Raising a lower bound for paired electrons, a few operators at a time: 6 electrons in 8 orbitals of selenium dioxide with its O1–Se–O3 angle at 180°

Selenium dioxide (O₂Se, SMILES O=[Se]=O, with its heavy atoms numbered from the left), with its O1–Se–O3 angle set to 180°. It lies along y. Bond lengths in Å: O1–Se, Se–O3 1.57. We keep 6 electrons in 8 localized RHF/def2-SVP orbitals, and freeze the other 44. Filled in the mean field: 1 = πx(O1–Se), 2 = πx(Se–O3), 3 = πz(Se–O3). Empty: 4 = πx*(O1–Se–O3), 5 = outer πx(O1–Se–O3), 6 = outer πz(Se–O3), 7 = outer px(O1) + px(O3), 8 = outer δ(Se–O3). Outer orbitals lie beyond the valence shells.

We keep only the states in which every orbital is empty or holds a pair (seniority zero), so that each orbital is a pseudospin. Let b_p remove the pair from orbital p, and n_p = b_p†b_p. Operators on different orbitals commute, b_p b_p = 0 and b_p b_p† = 1 − n_p. Then H = Σ ε_p n_p + Σ_(p<q) [V_pq n_p n_q + K_pq (b_p†b_q + b_q†b_p)], where ε is the energy of a pair, V the repulsion of two pairs and K the exchange integral. It is defined by these rounded values, in millihartree, and any others are zero.
ε1 = −3398, ε2 = −4638, ε3 = −4639, ε4 = −3623, ε5 = −2194, ε6 = −2101, ε7 = −1141, ε8 = −198
V12 = 849, V13 = 851, V14 = 1312, V15 = 1196, V16 = 908, V17 = 1514, V18 = 895, V23 = 2091, V24 = 1312, V25 = 1714, V26 = 1976, V27 = 1228, V28 = 2063, V34 = 1410, V35 = 1739, V36 = 1950, V37 = 1219, V38 = 2063, V45 = 1347, V46 = 1372, V47 = 1279, V48 = 1431, V56 = 1688, V57 = 1161, V58 = 1742, V67 = 1221, V68 = 1966, V78 = 1245
K12 = 10, K13 = 1, K14 = 105, K15 = 43, K16 = 2, K17 = 64, K18 = 5, K23 = 26, K24 = 105, K25 = 89, K26 = 13, K27 = 34, K28 = 71, K34 = 9, K35 = 10, K36 = 107, K37 = 4, K38 = 71, K45 = 87, K46 = 6, K47 = 47, K48 = 28, K56 = 17, K57 = 121, K58 = 16, K67 = 7, K68 = 17, K78 = 5

E₀ is the lowest energy of this H for 3 pairs. Leaving out states can only raise the energy, so a lower bound for this H is not one for the whole active space. ⟨H⟩ is linear in the moments, the expectation values of normal-ordered products. As H is real, we can take the state to be real, so that a product and its adjoint have the same moment. Minimizing ⟨H⟩ over all values of the moments that meet a chosen set of necessary conditions is a semidefinite program, and gives a lower bound (the moment or sum-of-squares hierarchy, or bootstrap).

The conditions that we impose are:
- Products of occupations have the moments of some probability distribution over determinants with 3 pairs. Any other moment has the box bounds ±0.5.
- The square O†O has ⟨O†O⟩ ≥ 0 for every real combination O of the operators in a chosen basis, so that their moment matrix ⟨A†B⟩ is positive semidefinite. The basis can hold products of b, b† and n on up to two orbitals. The matrix has a block for each change in the number of pairs: b (with nb), b† (with nb†), b†b (with 1, n and nn), bb and b†b†. A moment enters the program when it first appears in H or in a condition, so a larger basis can bring new unknowns. So we test a candidate on the known part of its matrix, leaving out the operators whose products with it are new moments.

This H is small enough to diagonalize, so we do that first. To make a trial state, we take the main kets of the exact lowest state, and optimize and round their amplitudes. This trial state, which we don't normalize, gives an upper bound. Its kets list the orbitals that hold a pair.
ψ = 200|1 2 3⟩ − 24|1 3 4⟩ − 24|2 3 4⟩ − 8|1 2 6⟩ − 6|1 3 5⟩ − 4|2 3 7⟩ − 3|1 2 8⟩ − 3|1 3 8⟩ − 2|2 3 5⟩ − |1 3 7⟩
Its energy is U ≈ −8920.785, and its correlation energy, counted from its first ket, is 37. The orbitals hold 1.97, 1.97, 2.00, 0.06, 0.00, 0.00, 0.00 and 0.00 electrons. By the gap we mean U minus the lower bound, and by a gain or loss a rise or fall of the lower bound. We also use E₀ to judge our progress and decide when to stop.

We start with an empty basis. The bound is then −10004.

At each step we look for single operators or small groups that would rule out the current minimizer, and shortlist them, mainly by cheap estimates that use ψ. We try each candidate by solving again, and keep the one that raises the bound most per operator. Those that we show or work through are picked afterwards: the winner, and a sample that favours large gains and violations. Choices are made before rounding, and ties or very near ties are broken arbitrarily. Gains, losses and computed bounds follow from the rounded gaps, so a very small gain or loss shows as zero. Moments, matrix entries, weights and other diagnostics are each rounded from unrounded values, so they can disagree in the last digits, or show as zero when small. Numbers are computed in floating point unless they are called proved. Proved bounds are rounded outwards, and the windows between them come from the printed numbers, as do percentages. By the minimizer we mean the optimal moments, taken near their analytic centre if they aren't unique.

The dual solution is a certificate: it writes ⟨H⟩ as the bound plus nonnegative terms, such as weighted squares. A term's slack is its value in ψ, so the slacks add up to the gap and show where the bound, or ψ, falls short. In a tight certificate, an operator's square can therefore have a large weight only if the operator nearly annihilates ψ. A certificate's split into squares isn't unique, so squares that we quote in different places can come from different splits.

Step 1. The gap is 1083. We try 12 candidates, and show 10.
Terms with most slack, taking at most one from each block: 242(0.5 + ⟨b5†b7⟩) has 121; 214(0.5 + ⟨b3†b6⟩) has 99.
(a) The minimizer has ⟨b4†b5⟩ = −0.5 (0.00 in ψ; coefficient 174 in ⟨H⟩, counting every term with this moment), ⟨b2†b5⟩ = −0.5 (−0.03 in ψ; coefficient 178 in ⟨H⟩), ⟨b2†b4⟩ = −0.5 (−0.12 in ψ; coefficient 210 in ⟨H⟩), ⟨n2⟩ = 1, ⟨n4⟩ = 0 and ⟨n5⟩ = 0. For O = b4 + b5 + 0.6 b2,
⟨O†O⟩ = ⟨n4⟩ + ⟨n5⟩ + 0.36⟨n2⟩ + 2⟨b4†b5⟩ + 1.2⟨b2†b4⟩ + 1.2⟨b2†b5⟩ = 0.00 + 0.00 + 0.36 − 1.00 − 0.60 − 0.60 = −1.84, against 0.22 in ψ.
Adding b2, b4 and b5 would constrain ⟨b4†b5⟩, ⟨b2†b5⟩ and ⟨b2†b4⟩, whose box-bound terms have slack 88 + 84 + 81 = 253. They gain 262.
(b) The minimizer has ⟨b5†b8⟩ = −0.5 (0.00 in ψ; coefficient 32 in ⟨H⟩), ⟨b5†b7⟩ = −0.5 (0.00 in ψ; coefficient 242 in ⟨H⟩), ⟨b7†b8⟩ = −0.5 (0.00 in ψ; coefficient 10 in ⟨H⟩), ⟨n7⟩ = 0 and ⟨n8⟩ = 0. For O = b5 + b7 + b8,
⟨O†O⟩ = ⟨n5⟩ + ⟨n7⟩ + ⟨n8⟩ + 2⟨b5†b7⟩ + 2⟨b5†b8⟩ + 2⟨b7†b8⟩ = 0.00 + 0.00 + 0.00 − 1.00 − 1.00 − 1.00 = −3.00, against less than 0.01 in ψ.
Adding b5, b7 and b8 would constrain ⟨b5†b7⟩, ⟨b5†b8⟩ and ⟨b7†b8⟩, whose box-bound terms have slack 121 + 16 + 5 = 142. They gain 142.
(c) The minimizer has ⟨n5n7⟩ = 0. For O = n5 + b5†b7,
⟨O†O⟩ = ⟨n5⟩ + [⟨n7⟩ − ⟨n5n7⟩] + 2⟨b5†b7⟩ = 0.00 + 0.00 − 1.00 = −1.00, against less than 0.01 in ψ.
Adding n5 and b5†b7 would constrain ⟨b5†b7⟩, whose box-bound term has slack 121. They gain 121.
Gains from other candidates: b7†b5 and n7 → 121; b1, b5 and b7 → 226; b2, b5 and b7 → 240; b4, b5 and b7 → 255; b5 and b7 → 121; b6, b7 and b8 → 29; n5b7† and n7b5† → 121.
We keep b2, b4 and b5. To see why b4 and b2 go together, note that b4|1 3 4⟩ = b2|1 2 3⟩. These kets have amplitudes −24 and 200 in ψ, so they cancel in b4 + 0.12 b2. Its square averages to 0.014 in ψ, against 0.028 for b4 alone. The new certificate has b2 in the square of b4 + 0.85 b5 + 0.18 b2, with weight 594, and its cross terms with b2 supply all of the coefficient 178 of ⟨b2†b5⟩ in ⟨H⟩.

Step 2. The gap is 821. We try 17 candidates, and show 8.
(a) The minimizer has ⟨b5†b7⟩ = −0.5 (0.00 in ψ; coefficient 242 in ⟨H⟩), ⟨n5⟩ = 0.00 and ⟨n7⟩ = 0. For O = b5 + b7,
⟨O†O⟩ = ⟨n5⟩ + ⟨n7⟩ + 2⟨b5†b7⟩ = 0.00 + 0.00 − 1.00 = −1.00, against less than 0.01 in ψ.
Adding b7 would constrain ⟨b5†b7⟩, ⟨b4†b7⟩ and ⟨b2†b7⟩, whose box-bound terms have slack 121 + 47 + 34 = 202. It gains 202.
(b) The minimizer has ⟨b5†b8⟩ = −0.5 (0.00 in ψ; coefficient 32 in ⟨H⟩) and ⟨n8⟩ = 0. For O = b5 + b8,
⟨O†O⟩ = ⟨n5⟩ + ⟨n8⟩ + 2⟨b5†b8⟩ = 0.00 + 0.00 − 1.00 = −1.00, against less than 0.01 in ψ.
Adding b8 would constrain ⟨b2†b8⟩, ⟨b4†b8⟩ and ⟨b5†b8⟩, whose box-bound terms have slack 69 + 28 + 16 = 113. It gains 114.
(c) The minimizer has ⟨n5n7⟩ = 0. For O = n5 + b5†b7,
⟨O†O⟩ = ⟨n5⟩ + [⟨n7⟩ − ⟨n5n7⟩] + 2⟨b5†b7⟩ = 0.00 + 0.00 − 1.00 = −1.00, against less than 0.01 in ψ.
Adding n5 and b5†b7 would constrain ⟨b5†b7⟩, whose box-bound term has slack 121. They gain 121.
Gains from other candidates: b1 and b7 → 399; b3, b6 and b8 → 362; b3 and b8 → 206; b6 and b8 → 167; n5b7† and n7b5† → 121.
We keep b7.

Step 3. The gap is 619. We try 18 candidates, and show 8.
(a) The minimizer has ⟨b1†b5⟩ = −0.5 (−0.01 in ψ; coefficient 86 in ⟨H⟩), ⟨b1†b7⟩ = −0.5 (−0.02 in ψ; coefficient 128 in ⟨H⟩), ⟨n1⟩ = 1.00, ⟨n5⟩ = 0.00, ⟨n7⟩ = 0.00 and ⟨b5†b7⟩ = 0.00. For O = b5 + b7 + 0.7 b1,
⟨O†O⟩ = ⟨n5⟩ + ⟨n7⟩ + 0.49⟨n1⟩ + 2⟨b5†b7⟩ + 1.4⟨b1†b5⟩ + 1.4⟨b1†b7⟩ = 0.00 + 0.00 + 0.49 + 0.00 − 0.70 − 0.70 = −0.91, against 0.44 in ψ.
Adding b1 would constrain ⟨b1†b4⟩, ⟨b1†b7⟩, ⟨b1†b5⟩ and ⟨b1†b2⟩, whose box-bound terms have slack 81 + 62 + 42 + 10 = 195. It gains 197.
(b) The minimizer has ⟨b3†b6⟩ = −0.5 (−0.04 in ψ; coefficient 214 in ⟨H⟩), ⟨n6⟩ = 0 and ⟨n3n6⟩ = 0. For O = b3†b6 + 0.4,
⟨O†O⟩ = [⟨n6⟩ − ⟨n3n6⟩] + 0.16 + 0.8⟨b3†b6⟩ = 0.00 + 0.16 − 0.40 = −0.24, against 0.13 in ψ.
Adding the constant and b3†b6 would constrain ⟨b3†b6⟩, whose box-bound term has slack 99. They gain 102.
Gains from other candidates: b1, b3 and b6 → 370; b1, b6 and b8 → 383; b3, b6 and b8 → 377; b6 → 43; b8 → 119; b6† and n6b3† → 102.
We keep b1. Note that b4|2 3 4⟩ = b1|1 2 3⟩. These kets have amplitudes −24 and 200 in ψ, so they cancel in b4 + 0.12 b1. Its square averages to 0.014 in ψ, against 0.028 for b4 alone. The new certificate has b1 in the square of b4 + 0.61 b7 + 0.41 b5 + 0.17 b1 + …, with weight 634, and its cross terms with b1 supply all of the coefficient 210 of ⟨b1†b4⟩ in ⟨H⟩.

Step 4. The gap is 422. We try 16 candidates, and show 8.
(a) The minimizer has ⟨b3†b6⟩ = −0.5 (−0.04 in ψ; coefficient 214 in ⟨H⟩), ⟨n6⟩ = 0 and ⟨n3n6⟩ = 0. For O = b3†b6 + 0.4,
⟨O†O⟩ = [⟨n6⟩ − ⟨n3n6⟩] + 0.16 + 0.8⟨b3†b6⟩ = 0.00 + 0.16 − 0.40 = −0.24, against 0.13 in ψ.
Adding the constant and b3†b6 would constrain ⟨b3†b6⟩, whose box-bound term has slack 99. They gain 103.
(b) The minimizer has ⟨b6†b8⟩ = −0.5 (0.00 in ψ; coefficient 34 in ⟨H⟩), ⟨b7†b8⟩ = −0.5 (0.00 in ψ; coefficient 10 in ⟨H⟩), ⟨b6†b7⟩ = −0.5 (0.00 in ψ; coefficient 14 in ⟨H⟩), ⟨n3⟩ = 0.94, ⟨n7⟩ = 0.00, ⟨n8⟩ = 0, ⟨b3†b7⟩ = −0.5 and ⟨b3†b8⟩ = −0.5. For O = b6 + b7 + b8 + 0.7 b3,
⟨O†O⟩ = ⟨n6⟩ + ⟨n7⟩ + ⟨n8⟩ + 0.49⟨n3⟩ + 2⟨b6†b7⟩ + 2⟨b6†b8⟩ + 1.4⟨b3†b6⟩ + 2⟨b7†b8⟩ + 1.4⟨b3†b7⟩ + 1.4⟨b3†b8⟩ = 0.46 (diagonal) − 5.10 (cross terms) = −4.64, against 0.42 in ψ.
Adding b3, b6 and b8 would constrain ⟨b3†b6⟩, ⟨b2†b8⟩, ⟨b3†b8⟩, ⟨b4†b8⟩ and 14 more, whose box-bound terms have slack 99 + 69 + 69 + 28 + 138 = 403. They gain 385, and separately they gain 25, 45 and 124.
(c) For O = b6 + b7,
⟨O†O⟩ = ⟨n6⟩ + ⟨n7⟩ + 2⟨b6†b7⟩ = 0.00 + 0.00 − 1.00 = −1.00, against less than 0.01 in ψ.
Adding b6 would constrain ⟨b5†b6⟩, ⟨b2†b6⟩, ⟨b6†b7⟩, ⟨b4†b6⟩ and ⟨b1†b6⟩, whose box-bound terms have slack 17 + 13 + 7 + 6 + 2 = 45. It gains 45.
Gains from other candidates: b6 and b8 → 186; b8 → 124; n1b2 → 7; n2b1 → 7; b6† and n6b3† → 103.
We keep b3, b6 and b8. Note that b6|1 2 6⟩ = b3|1 2 3⟩. These kets have amplitudes −8 and 200 in ψ, so they cancel in b6 + 0.04 b3. Its square averages to 0.000047 in ψ, against 0.0015 for b6 alone. The new certificate has b3 in the square of b6 + 0.66 b8 + 0.09 b5 + 0.06 b3 + …, with weight 1773, and its cross terms with b3 supply all of the coefficient 214 of ⟨b3†b6⟩ in ⟨H⟩.

Step 5. The gap is 36.5. We try 23 candidates, and show 9.
Terms with most slack: 44(0.5 + ⟨b2†b3⟩) has 22; 13(0.5 − ⟨b1†b2⟩) has 6.
(a) The minimizer has ⟨b2†b3⟩ = −0.5 (0.00 in ψ; coefficient 52 in ⟨H⟩), ⟨n2⟩ = 1.00, ⟨n3⟩ = 0.94 and ⟨n2n3⟩ = 0.94. For O = b3 − 0.9 n2b3 + 0.4 b2,
⟨O†O⟩ = ⟨n3⟩ + 0.81⟨n2n3⟩ + 0.16⟨n2⟩ − 1.8⟨n2n3⟩ + 0.8⟨b2†b3⟩ = 0.94 + 0.76 + 0.16 − 1.69 − 0.40 = −0.23, against 0.18 in ψ.
Adding n2b3 would bring in 6 new moments. It gains 18.1.
(b) For O = b3†b2 − 0.6 n2 + 0.8,
⟨O†O⟩ = [⟨n2⟩ − ⟨n2n3⟩] + 0.36⟨n2⟩ + 0.64 + 1.6⟨b2†b3⟩ − 0.96⟨n2⟩ = 0.06 + 0.36 + 0.64 − 0.80 − 0.96 = −0.70, against 0.051 in ψ.
Adding the constant, n2 and b3†b2 would constrain ⟨b2†b3⟩, whose box-bound term has slack 22.2. They gain 22.1.
(c) For O = n3b2† + 0.9 n2b3†,
⟨O†O⟩ = [⟨n3⟩ − ⟨n2n3⟩] + 0.81[⟨n2⟩ − ⟨n2n3⟩] + 1.8⟨b2†b3⟩ = 0.00 + 0.05 − 0.90 = −0.85, against 0.017 in ψ.
Adding n2b3† and n3b2† would constrain ⟨b2†b3⟩, whose box-bound term has slack 22.2. They gain 22.1.
Gains from other candidates: n1b2 → 6.5; n1b3 → 0.5; n3b1 → 0.3; n3b2 → 11.5; b1†, b2† and b3† → 30.0; b3† and n3b2† → 22.1.
We keep n2b3. Note that n2b3|1 2 3⟩ = b3|1 2 3⟩. So this ket of ψ is annihilated by n2b3 − b3. Its square averages to 0.015 in ψ, against 1.0 for n2b3 alone. The new certificate has n2b3 in the square of b3 − n2b3 + 0.19 b2 + …, with weight 117.

Step 6. The gap is 18.37. We try 27 candidates, and show 10.
Terms with most slack: the square of b3 − 0.95 n2b3 + 0.83 b4 + 0.64 b6 + … with weight 109 has 6.9; 14(0.5 − ⟨b1†b2⟩) has 6.9; 110⟨n2n3n4⟩ has 1.5.
(a) The minimizer has ⟨b1†b2⟩ = 0.5 (0.01 in ψ; coefficient 20 in ⟨H⟩), ⟨n1⟩ = 1.00, ⟨n2⟩ = 0.96 and ⟨n1n2⟩ = 0.96. For O = b1†b2 − 0.7 n1 + 0.5 n1n2,
⟨O†O⟩ = [⟨n2⟩ − ⟨n1n2⟩] + 0.49⟨n1⟩ + 0.25⟨n1n2⟩ − 1.4⟨b1†b2⟩ − 0.7⟨n1n2⟩ = 0.00 + 0.49 + 0.24 − 0.70 − 0.67 = −0.64, against 0.041 in ψ.
Adding n1, b1†b2 and n1n2 would constrain ⟨b1†b2⟩, whose box-bound term has slack 6.9. They gain 7.02.
(b) For O = b1† − b2†,
⟨O†O⟩ = [1 − ⟨n1⟩] + [1 − ⟨n2⟩] − 2⟨b1†b2⟩ = 0.00 + 0.04 − 1.00 = −0.96, against less than 0.01 in ψ.
Adding b1† and b2† would constrain ⟨b1†b2⟩, whose box-bound term has slack 6.9. They gain 7.01.
(c) For O = b2 − 0.9 n1b2 − 0.4 b1,
⟨O†O⟩ = ⟨n2⟩ + 0.81⟨n1n2⟩ + 0.16⟨n1⟩ − 1.8⟨n1n2⟩ − 0.8⟨b1†b2⟩ = 0.96 + 0.78 + 0.16 − 1.73 − 0.40 = −0.23, against 0.17 in ψ.
Adding n1b2 would bring in 6 new moments. It gains 6.57.
Gains from other candidates: n1 and b1†b2 → 6.44; n1b3 → 0.44; n1b4 → 4.68; n2b1 → 4.16; n3b2 → 4.02; b2†, n2b1† and n2b3† → 11.87; n1b2† and n2b1† → 7.02.
We keep n1b2. Note that n1b2|1 2 3⟩ = b2|1 2 3⟩. So this ket of ψ is annihilated by n1b2 − b2. Its square averages to 0.014 in ψ, against 1.0 for n1b2 alone. The new certificate has n1b2 in the square of b2 − n1b2 − 0.07 b1 + 0.03 n2b3, with weight 111.

If a square averages to −v at the minimizer, forcing it up to zero should raise the bound by about kv²/2, where k is its stiffness. A new operator often gains more than that, since it allows other squares too. One extra solve gives the stiffness of every square: 1/k = gᵀ(∇²Φ)⁻¹g, where g is the gradient of that average with respect to the independent moments, and Φ = −μ Σ log det is the interior-point solver's barrier, summed over the blocks and scalar inequalities, at the central path's point with μ = gap/200. These estimates can be a poor guide, so we leave them out at steps where box bounds account for much of the gap, and out of a step's table, or its set of worked examples, if that has an estimate far above the gap.

Step 7. The gap is 11.80. We try 31 candidates, and show 8.
Terms with most slack: the square of b3 − 0.95 n2b3 + 0.87 b4 + 0.76 b5 + … with weight 106 has 7.1.
(a) The minimizer has ⟨n1b2†b3⟩ = −0.19 (0.00 in ψ; coefficient 0 in ⟨H⟩), ⟨n3⟩ = 0.99, ⟨n1n2⟩ = 0.96, ⟨n2n3⟩ = 0.95 and ⟨n1n2n3⟩ = 0.95. For O = n1b2 + 0.9 b3 − 0.9 n2b3 − 0.9 n3b2,
⟨O†O⟩ = ⟨n1n2⟩ + 0.81⟨n3⟩ + 1.62⟨n2n3⟩ + 1.8⟨n1b2†b3⟩ − 1.8⟨n1n2n3⟩ − 1.62⟨n2n3⟩ = 0.96 + 0.80 + 1.54 − 0.34 − 1.71 − 1.54 = −0.29, against 0.036 in ψ.
Adding n3b2 would bring in 6 new moments, and give the enlarged matrix the lowest eigenvalue −0.10, whose eigenvector's square has stiffness 870, which suggests a gain of 4.4. It gains 4.20.
(b) The minimizer has ⟨b2†b3⟩ = −0.19 (0.00 in ψ; coefficient 52 in ⟨H⟩) and ⟨n2⟩ = 0.96. For O = b3†b2 + 0.7 n3 − 0.6 n2n3,
⟨O†O⟩ = [⟨n2⟩ − ⟨n2n3⟩] + 0.49⟨n3⟩ + 0.36⟨n2n3⟩ + 1.4⟨b2†b3⟩ − 0.84⟨n2n3⟩ = 0.01 + 0.49 + 0.34 − 0.27 − 0.80 = −0.23, against 0.019 in ψ.
Adding b3†b2, n3 and n2n3 would give eigenvalue −0.12 and stiffness 590, so we expect 4.2. They gain 4.17.
Gains from other candidates: b2†b1 and b3†b1 → 4.12; n1b3 → 0.45; n1b4 → 1.41; b2†, n1b3† and n3b2† → 4.12; n2b1† and n1b3† → 0.45; n1b3† and n3b2† → 4.12.
We keep n3b2.

Step 8. The gap is 7.60. We try 31 candidates, and show 8.
add | lowest eigenvector of the enlarged matrix | eigenvalue −v | eigenvector's square in ψ | k | kv²/2 | gain
n2, b2†b4 | b2†b4 + 0.1 n2 | −0.022 | 0.0011 | 11000 | 2.7 | 1.60
b4†b2, n1n4, n3n4 | 0.9 n3n4 + 0.4 n1n4 + 0.2 b4†b2 | −0.028 | 0.013 | 3800 | 1.5 | 1.24
n1b3 | 0.7 n1b3 − 0.4 b3 − 0.4 n2b3 + 0.4 b1 + … | −0.16 | 0.16 | 26 | 0.33 | 0.46
n2b4 | 0.8 b4 − 0.6 n2b4 + 0.2 b2 − 0.1 n1b2 + … | −0.013 | 0.0022 | 27000 | 2.3 | 2.04
b4†, n4b2† | n4b2† + 0.2 b4† | −0.023 | 0.0012 | 9900 | 2.6 | 1.64
n1b3†, n3b1† | 0.7 n3b1† − 0.7 n1b3† | −0.48 | 0.008 | 10 | 1.2 | 0.45
n2b4†, n4b2† | n4b2† + 0.2 n2b4† | −0.023 | 0.0012 | 9900 | 2.6 | 1.64
b2b3, b3b4 | b3b4 + 0.1 b2b3 | −0.020 | 0.015 | 6500 | 1.3 | 1.12
We keep n2b4.

Step 9. The gap is 5.56. We try 31 candidates, and show 7.
(a) The minimizer has ⟨n1n4⟩ = 0.038 (0.014 in ψ), ⟨b1†b4⟩ = −0.156 (−0.12 in ψ; coefficient 210 in ⟨H⟩), ⟨n1⟩ = 1.00 and ⟨n4⟩ = 0.041. For O = b4 − 0.8 n1b4 + 0.2 b1,
⟨O†O⟩ = ⟨n4⟩ + 0.64⟨n1n4⟩ + 0.04⟨n1⟩ − 1.6⟨n1n4⟩ + 0.4⟨b1†b4⟩ = 0.0410 + 0.0243 + 0.0400 − 0.0608 − 0.0624 = −0.0179, against 0.0074 in ψ.
Adding n1b4 would bring in 7 new moments, and give eigenvalue −0.021 and stiffness 13000, so we expect 2.9. It gains 2.22.
(b) The minimizer has ⟨n2b1†b3⟩ = 0.5 (0.00 in ψ; coefficient 0 in ⟨H⟩), ⟨n2⟩ = 0.98, ⟨n1n2⟩ = 0.98 and ⟨n2n3⟩ = 0.96. For O = b1†b2 − b3†b2,
⟨O†O⟩ = [⟨n2⟩ − ⟨n1n2⟩] + [⟨n2⟩ − ⟨n2n3⟩] − 2⟨n2b1†b3⟩ = 0.00 + 0.02 − 1.00 = −0.98, against 0.02 in ψ.
Adding b1†b2 and b3†b2 would give eigenvalue −0.49 and stiffness 28, so we expect 3.4. They gain 0.60.
Gains from other candidates: b1†b3, n1n2 and n2n3 → 0.61; n1b3 → 0.61; n2b1† and n2b3† → 0.60; n1b3† and n3b1† → 0.60; n3b1† and n2b3† → 0.61.
We keep n1b4. The new certificate has n1b4 in the square of n1b4 − 0.92 b4 − 0.13 b1 − 0.08 n2b4 + …, with weight 154.

Step 10. The gap is 3.34. We try 31 candidates, and show 11.
Terms with most slack: the square of b4 + 0.96 b5 + 0.65 b7 + 0.5 b6 + … with weight 575 has 1.3; 0.86(0.5 − ⟨n2b1†b3⟩) has 0.43; 485⟨n1n3n5⟩ has 0.42.
(a) The minimizer has ⟨n2b1†b3⟩ = 0.5 (0.00 in ψ; coefficient 0 in ⟨H⟩), ⟨n1⟩ = 0.98, ⟨n2⟩ = 0.98, ⟨n1n2⟩ = 0.97 and ⟨n1n3⟩ = 0.98. For O = n2b1† − n1b3†,
⟨O†O⟩ = [⟨n2⟩ − ⟨n1n2⟩] + [⟨n1⟩ − ⟨n1n3⟩] − 2⟨n2b1†b3⟩ = 0.01 + 0.00 − 1.00 = −0.99, against 0.02 in ψ.
Adding n2b1† and n1b3† would give eigenvalue −0.49 and stiffness 22, so we expect 2.6. They gain 0.43.
(b) The minimizer has ⟨n2n3⟩ = 0.98. For O = b1†b2 − b3†b2,
⟨O†O⟩ = [⟨n2⟩ − ⟨n1n2⟩] + [⟨n2⟩ − ⟨n2n3⟩] − 2⟨n2b1†b3⟩ = 0.01 + 0.00 − 1.00 = −0.99, against 0.02 in ψ.
Adding b1†b2 and b3†b2 would give eigenvalue −0.49 and stiffness 22, so we expect 2.6. They gain 0.42.
(c) The minimizer has ⟨n4n5⟩ = 0.0018 (0.0000 in ψ), ⟨b4†b5⟩ = 0.0072 (0.0046 in ψ; coefficient 174 in ⟨H⟩), ⟨n4⟩ = 0.033 and ⟨n5⟩ = 0.0018. For O = b5 − 0.7 n4b5 − 0.2 b4,
⟨O†O⟩ = ⟨n5⟩ + 0.49⟨n4n5⟩ + 0.04⟨n4⟩ − 1.4⟨n4n5⟩ − 0.4⟨b4†b5⟩ = 0.00180 + 0.00088 + 0.00132 − 0.00252 − 0.00288 = −0.00140, against 0.00022 in ψ.
Adding n4b5 would bring in 9 new moments, and give eigenvalue −0.0011 and stiffness 1400000, so we expect 0.85. It gains 0.61.
Gains from other candidates: n1b5 → 0.50; n1b7 → 0.05; n2b5 → 0.07; n3b5 → 0.07; n4b7 → 0.29; n4b8 → 0.00; n2b1† and n2b3† → 0.42; n3b1† and n2b3† → 0.42.
We keep n4b5. The new certificate has n4b5 in the square of b5 − n4b5 − 0.18 b4 − 0.08 n1b4 + …, with weight 406.

In tables, O combines the new operators, and perhaps some already in the basis, so that its square has a negative average at the minimizer.

Steps 11 to 17, showing only what we keep:
step | gap | add | O | ⟨O†O⟩ | in ψ | gain
11 | 2.728 | n3b1 | b1 − 0.9 n3b1 − 0.5 n2b3 | −0.24 | 0.26 | 0.403
12 | 2.325 | n4b2 | b2 + b4 − 0.9 n2b4 − 0.9 n4b2 − 0.85 n1b2 | −0.0070 | 0.0017 | 0.201
13 | 2.124 | n3b4 | n3b4 + 0.6 n2b4 + 0.2 b1 + 0.1 n3b2 | −0.0060 | 0.0018 | 0.213
14 | 1.911 | b4†, n1b2†, n4b1† | n1b2† + n4b1† + 0.2 b4† | −0.046 | 0.0028 | 0.477
15 | 1.434 | b3†, n3b2† | n3b2† + 0.9 b3† + 0.1 b4† | −0.013 | 0.0034 | 0.297
16 | 1.137 | n3b5 | n3b5 + 0.6 b5 + 0.05 n3b2 | −0.0022 | 0.00029 | 0.079
17 | 1.058 | n3b6† | b3† + 0.5 n3b2† + 0.08 b4† + 0.05 n3b6† | −0.0019 | 0.0013 | 0.074

With 24 operators added, the bound is −8921.769 and the gap is 0.984. We stop here to keep the program small.

Gains from completing one block: b†b → 0.375; b → 0.327; b† → 0.373; bb → 0.295; b†b† → 0.031.
Putting every allowed operator into the basis would leave a gap of 0.609.

For a proof in whole numbers, we take the conditions that we chose, and leave out operators or split blocks wherever that loses little. We then search for whole numbers near their sum-of-squares certificate for 20⟨H⟩, by lattice reduction and simulated annealing. Each Gram matrix Z below is given by its lower triangle. It is positive semidefinite, since in Gaussian elimination every pivot is positive, and so Σ Z_AB ⟨A†B⟩ ≥ 0.

b8: 87902
n3b5: 0 65655
b7: 100 0 51251
b6: 340 0 140 48486
b5: 320 −29085 2420 340 41266
n3b4: 0 8167 0 −3 −2289 20822
n4b5: 0 3669 0 0 −16318 −3108 17817
b4: 560 −5878 940 120 1740 −8852 4285 11330
n1b4: 0 0 0 0 0 −26 1433 −1202 4030
n4b2: 0 288 0 0 −580 −2790 378 −659 −1322 2254
b2: 1420 −1900 680 260 1780 −1244 202 2100 1778 −1790 2242
n1b2: 0 0 0 0 0 121 0 −455 −1323 1352 −1493 1192
n3b1: 0 1755 0 0 −742 2900 0 −1556 280 −344 −175 −11 488
n3b2: 0 3327 0 −21 −1427 2750 −288 −1590 −121 −150 −404 101 414 488
n2b4: 0 0 0 0 0 0 65 −403 −748 701 −765 567 0 59 419
b1: 100 −1013 1280 40 860 −1344 0 1780 −524 0 200 39 −309 −239 0 389
b3: 1420 −182 80 2097 200 −98 0 114 0 0 56 0 −15 −22 0 20 115
Pivots: 87902, 65655, 51251, 48484, 28264, 19744, 9556, 6529, 3396, 524, 21, 6.8, 37, 0.10, 91, 0.08, 0.02

n4b1†: 2221
b3†: 0 951
n3b2†: 344 464 296
b4†: 320 66 84 51
n3b6†: 0 43 21 3 2
Pivots: 2221, 951, 16, 0.008, 0.04

Subtract the averages of all these from 20⟨H⟩. For example, these coefficients of 20⟨H⟩ split as follows:
⟨b1†b4⟩: 4200 = 3560 (b) + 640 (b†)
⟨b1†b7⟩: 2560 = 2560 (b)
⟨b2†b4⟩: 4200 = 4200 (b)
⟨b2†b5⟩: 3560 = 3560 (b)
⟨b3†b6⟩: 4280 = 4194 (b) + 86 (b†)
The part of the remainder that has only occupations is −1002 − 68349⟨n1⟩ − 95002⟨n2⟩ − 92242⟨n3⟩ − 85960⟨n4⟩ − 85146⟨n5⟩ − 90506⟨n6⟩ − 74071⟨n7⟩ − 91862⟨n8⟩ + 18774⟨n1n2⟩ + 17150⟨n1n3⟩ + 26835⟨n1n4⟩ + 23920⟨n1n5⟩ + 18160⟨n1n6⟩ + 30280⟨n1n7⟩ + 17900⟨n1n8⟩ + 42436⟨n2n3⟩ + 27953⟨n2n4⟩ + 34280⟨n2n5⟩ + 39520⟨n2n6⟩ + 24560⟨n2n7⟩ + 41260⟨n2n8⟩ + 25082⟨n3n4⟩ + 27295⟨n3n5⟩ + 39002⟨n3n6⟩ + 24380⟨n3n7⟩ + 41260⟨n3n8⟩ + 41759⟨n4n5⟩ + 27440⟨n4n6⟩ + 25580⟨n4n7⟩ + 28620⟨n4n8⟩ + 33760⟨n5n6⟩ + 23220⟨n5n7⟩ + 34840⟨n5n8⟩ + 24420⟨n6n7⟩ + 39320⟨n6n8⟩ + 24900⟨n7n8⟩ − 202⟨n1n2n3⟩ − 1208⟨n1n2n4⟩ + 52⟨n1n3n4⟩ + 300⟨n2n3n4⟩ − 7338⟨n3n4n5⟩.
Its lowest values on determinants are −178437 on n1n2n3, −178435 on n2n3n4, −178434 on n1n3n4, −178405 on n1n2n6, −178374 on n1n3n5 and −178281 on n1n2n8.
Every other moment cancels.
So E₀ ≥ −178437/20. The computed bound was −8921.769, so this shorter proof gives up 0.081.

With the trial state, we have proved −8921.850 ≤ E₀ ≤ −8920.784, a window of 1.066, or 2.9% of ψ's correlation energy. Our earlier diagonalization gave E₀ ≈ −8921.394, so the lower bound is off by 0.456 and the upper by 0.610.